Weighted Anderson clusters for the spin-(1, ½) Heisenberg comb on a J₁–J₂ backbone

Each cell n ∈ ℤ has spins aₙ and bₙ of lengths 1 and ½ (ħ = 1), and

H = Σₙ [aₙ·aₙ₊₁ + 1.5 aₙ·bₙ + aₙ·aₙ₊₂].

Bound the ground-state energy per cell, e, by sharing each coupling among its copies in a finite cluster, equally and then optimally.

Gaps come from the printed, rounded bounds.

If the translates of K add up to H, then e is at least K's lowest level. All bounds are verified and rounded outwards. On the consecutive sites a₁, b₁, a₂, b₂, a₃ (written a₁…a₃), equal shares give

K = (1/2) (a₁·a₂ + a₂·a₃) + (3/4) (a₁·b₁ + a₂·b₂) + a₁·a₃.

For total spin 0, with a₁ + b₁ and a₁ + b₁ + a₂ of lengths (½, ½), (3/2, ½), (½, 3/2) or (3/2, 3/2), the matrix is [[−25/18, 5√2/18, 19√2/36, √10/9], [5√2/18, −49/36, −1/9, 11√5/36], [19√2/36, −1/9, −215/72, √5/18], [√10/9, 11√5/36, √5/18, −127/72]]. The sectors of K begin at −3.3163 for total spin 0 (4 multiplets), −3.049 for 1 (9), −1.905 for 2 (8), −0.046 for 3 (4) and 2.75 for 4 (1). So e ≥ −3.317.

The lowest multiplet has ⟨a₁·a₂⟩ = 0.46 and ⟨a₂·a₃⟩ = −1.23; ⟨a₁·b₁⟩ = −0.964 and ⟨a₂·b₂⟩ = −0.988. To first order, moving part of a positive coupling to a copy with a higher mean raises the level. Optimizing and rounding gives

K = 0.65 a₁·a₂ + 0.35 a₂·a₃ + 1.35 a₁·b₁ + 0.15 a₂·b₂ + a₁·a₃.

The sectors of K begin at −3.112 for total spin 0, −3.1291 for 1, −2.913 for 2, −0.622 for 3 and 2.75 for 4. So e ≥ −3.130. This cluster's −3.119 in the table below uses the shares before rounding.

Matrix-product states of bond dimension χ give e ≤ −2.235 (χ = 2), −2.424 (χ = 4), −2.504 (χ = 8), −2.544 (χ = 16), −2.569 (χ = 32) and −2.574 (χ = 48). For 8 of the 12 clusters tried, picked by their results, the table has the lower bound with equal shares, that level's total spin, and the bound with optimized shares. A gap is the distance to −2.574 as a fraction of |e| ≈ 2.574.

cluster | spins | states | equal shares | total spin | gap | optimized | gap | time
a₁…a₃ | 5 | 108 | −3.317 | 0 | 29% | −3.119 | 21% | 0.04 s
a₁…b₃ | 6 | 216 | −3.105 | ½ | 21% | −3.058 | 19% | 0.05 s
a₁…a₄ | 7 | 648 | −3.167 | ½ | 23% | −3.016 | 17% | 0.1 s
a₁…b₄ | 8 | 1296 | −3.132 | 0 | 22% | −3.015 | 17% | 0.3 s
b₁…b₅ | 9 | 2592 | −3.132 | ½ | 22% | −3.015 | 17% | 0.6 s
a₁…a₅ | 9 | 3888 | −2.878 | 1 | 12% | −2.740 | 6.4% | 0.6 s
a₁…b₅ | 10 | 7776 | −2.871 | ½ | 12% | −2.728 | 6.0% | 0.6 s
b₁…b₆ | 11 | 15552 | −2.871 | degenerate | 12% | −2.728 | 6.0% | 4 s

So −2.728 ≤ e ≤ −2.574. The lower bound comes from the row a₁…b₅, whose shares are listed below. The cluster b₁…b₅, which cuts a₁·a₂, a₁·b₁, a₀·a₂, a₁·a₃ on the left and a₅·a₆, a₄·a₆, a₅·a₇ on the right, leaves an optimized gap of 0.441, which is 2.7 times the 0.166 of a₁…a₅, which cuts a₀·a₁, a₋₁·a₁, a₀·a₂ on the left and a₅·a₆, a₅·b₅, a₄·a₆, a₅·a₇ on the right. On a₁…b₄ optimizing gains 0.117. With the rest kept equal, reweighting aₙ·aₙ₊₁ and aₙ·aₙ₊₂ alone recovers 97% of the unrounded gain; aₙ·bₙ alone, 13% (separate gains need not add up).

On a₁…b₅, the rounded shares below, listed from left to right, prove e ≥ −2.728. At the optimum, some state of the lowest level gives all copies of a term one mean. The means are uncertified.

term | copies' means at equal shares | new shares | common mean at the optimum | trial state
aₙ·aₙ₊₁ | −0.50, −0.09, −0.09, −0.50 | 0.19, 0.31, 0.31, 0.19 | −0.344 | −0.287
aₙ·bₙ | −0.92, −0.91, −0.74, −0.91, −0.92 | 0.23, 0.02, 1, 0.02, 0.23 | −0.889 | −0.904
aₙ·aₙ₊₂ | −1.18, −1.41, −1.18 | 0.48, 0.04, 0.48 | −1.049 | −0.931

Periodic rings have the uncertified energies per cell −2.1572 for 5 cells (above [−2.728, −2.574]) and −2.5618 for 6 (above).

With coupling J on aₙ·aₙ₊₁ and aₙ·aₙ₊₂, the cluster a₁…a₃ has these rounded best shares. The upper bounds use χ ≤ 16.

J | equal-share bound | shares of aₙ·aₙ₊₁ | aₙ·bₙ | e ≥ | e ≤
0.25 | −1.947 | 0.17, 0.08 | 1.16, 0.34 | −1.874 | −1.730
0.5 | −2.399 | 0.34, 0.16 | 1.24, 0.26 | −2.283 | −1.986
1.5 | −4.250 | 0.95, 0.55 | 1.45, 0.05 | −4.017 | −3.150
2 | −5.197 | 1.24, 0.76 | 1.5, 0 | −4.934 | −3.793